The order of the levels of a one-electron model of Rb

In the continuum in three dimensions, H = −½∇² + V(r) in atomic units, with V(r) = −(1 + 36/(1 + 3.2(e^(1.4r) − 1)))/r. The parameters are round model values. A level's label starts with its number of radial nodes plus ℓ + 1. In what order do the bound levels come, as 37 spin-½ particles fill them, and how short a proof does each step have?

Bounds are rounded outwards (lower ones down, upper ones up), and each staircase's heights away from the curve that it bounds, sometimes with an extra margin. Gaps between levels come from the printed numbers.

At a fixed energy ε, w = √r times the radial function obeys w″ = Qw in the variable ln r, with Q = (ℓ + ½)² + 2r²(V − ε). By Sturm's theorem its zeros count the sector's levels below ε, and raising Q can only remove zeros. So a staircase above Q can prove that one level is below ε, and a staircase below Q that the next is above. The table lists consecutive levels from a validated integration, leaving out the deepest, with the running number of states. It then gives the gap to the next level, between the middles of their intervals and relative to the lower one's binding energy, a separating ε, and the fewest steps found for the two staircases, with at most 60 each and round radii.

level | E between | states | gap | ε | steps
2p | −64.50 and −64.49 | 10 | 84% | −38 | 7 + 6
3s | −10.53 and −10.52 | 12 | 22% | – | none found
3p | −8.181 and −8.180 | 18 | 54% | −5 | 15 + 12
3d | −3.798 and −3.797 | 28 | 74% | −2 | 10 + 20
4s | −0.9977 and −0.9976 | 30 | 52% | −0.7 | 47 + 34
4p | −0.4830 and −0.4829 | 36 | 72% | −0.24 | 20 + 17
5s | −0.1369 and −0.1368 | 38 | 35% | – | none found
5p | −0.08848 and −0.08847 | 44 | 34% | – | none found
4d | −0.058773 and −0.058772 | 54 | 1.1% | – | none found
6s | −0.058104 and −0.058103 | 56 | – | – | –
In this model the 37 particles leave one place free in 5s.

Two of these pairs of staircases are written out below. On a step of height ±k², let a be k times its length in ln r. Then y = w′/w becomes k(y + k tanh a)/(k + y tanh a) for +k², and k(y − k tan a)/(k + y tan a) for −k². A finite first step starts w at y = k, and the last step adds a zero if it's entered with y < −k. A wall is an infinitely high step, which starts w at zero or ends the count. Each row gives the radius where a step ends, its height (proved in interval arithmetic), a, the new y and the zeros so far. The proof itself uses unrounded a and y.

For 3p < −5, Q = 2.25 − 2r + 10r² − 360r/(16e^(1.4r) − 11), and a staircase above Q must give at least two zeros:
r | height | a | y | zeros
0.0225 | 2.26 | – | 1.503 | 0
0.038 | 0.75 | 0.4539 | 1.077 | 0
0.052 | −0.14 | 0.1174 | 0.7711 | 0
0.065 | −0.84 | 0.2045 | 0.4947 | 0
0.08 | −1.42 | 0.2474 | 0.1753 | 0
0.1 | −2.02 | 0.3171 | −0.2799 | 0
0.125 | −2.71 | 0.3673 | −0.9773 | 0
0.23 | −3.42 | 1.128 | 42.96 | 1
0.45 | −5.13 | 1.520 | −0.004607 | 1
0.55 | −4.23 | 0.4127 | −0.9061 | 1
0.66 | −2.82 | 0.3062 | −1.732 | 1
0.79 | −0.7 | 0.1504 | −2.710 | 1
1 | 3.57 | 0.4454 | −4.794 | 1
1.55 | 18.86 | 1.903 | 11.46 | 2
∞ | wall | – | – | 2

For 3d > −5, Q = 6.25 − 2r + 10r² − 360r/(16e^(1.4r) − 11), and a staircase below Q must give no zeros:
r | height | a | y | zeros
0.077 | 2.09 | – | 1.446 | 0
0.11 | 0.98 | 0.3531 | 1.191 | 0
0.14 | 0.21 | 0.1105 | 0.9655 | 0
0.17 | −0.39 | 0.1213 | 0.7484 | 0
0.2 | −0.83 | 0.1481 | 0.5457 | 0
0.245 | −1.28 | 0.2296 | 0.2528 | 0
0.47 | −1.58 | 0.8189 | −0.8982 | 0
0.56 | −0.99 | 0.1743 | −1.276 | 0
0.67 | −0.12 | 0.06213 | −1.684 | 0
0.81 | 1.32 | 0.2180 | −2.097 | 0
1.1 | 3.66 | 0.5855 | −2.577 | 0
∞ | 9.92 | – | k ≈ 3.150 | 0

For 3d < −2, Q = 6.25 − 2r + 4r² − 360r/(16e^(1.4r) − 11), and a staircase above Q must give at least one zero:
r | height | a | y | zeros
0.083 | 6.26 | – | 2.502 | 0
0.135 | 1.83 | 0.6580 | 1.588 | 0
0.18 | 0.22 | 0.1349 | 1.135 | 0
0.235 | −0.74 | 0.2294 | 0.7144 | 0
0.295 | −1.53 | 0.2813 | 0.3059 | 0
0.55 | −2.04 | 0.8897 | −1.152 | 0
0.73 | −0.93 | 0.2730 | −2.137 | 0
1 | 1.57 | 0.3943 | −4.626 | 0
1.9 | 13.75 | 2.380 | 4.333 | 1
∞ | wall | – | – | 1

For 4s > −2, Q = 0.25(4r − 1)² − 72r/(3.2e^(1.4r) − 2.2), and a staircase below Q must give at most three zeros:
r | height | a | y | zeros
0.00135 | 0.15 | – | 0.3873 | 0
0.003 | 0.03 | 0.1383 | 0.3145 | 0
0.0051 | −0.12 | 0.1838 | 0.2140 | 0
0.0078 | −0.31 | 0.2366 | 0.07297 | 0
0.011 | −0.53 | 0.2503 | −0.1103 | 0
0.0145 | −0.76 | 0.2408 | −0.3348 | 0
0.019 | −1.05 | 0.2770 | −0.6902 | 0
0.025 | −1.42 | 0.3270 | −1.362 | 0
0.035 | −1.99 | 0.4747 | −4.142 | 0
0.076 | −3.91 | 1.533 | 1.037 | 1
0.094 | −4.58 | 0.4549 | −0.007883 | 1
0.115 | −5.24 | 0.4616 | −1.148 | 1
0.15 | −6.14 | 0.6584 | −4.778 | 1
0.73 | −8.38 | 4.581 | 2.323 | 3
0.9 | −6.94 | 0.5515 | 0.4555 | 3
1.05 | −5.45 | 0.3599 | −0.3940 | 3
1.25 | −3.9 | 0.3443 | −1.187 | 3
1.5 | −1.56 | 0.2277 | −1.894 | 3
1.9 | 1.73 | 0.3109 | −2.644 | 3
∞ | 7.74 | – | k ≈ 2.782 | 3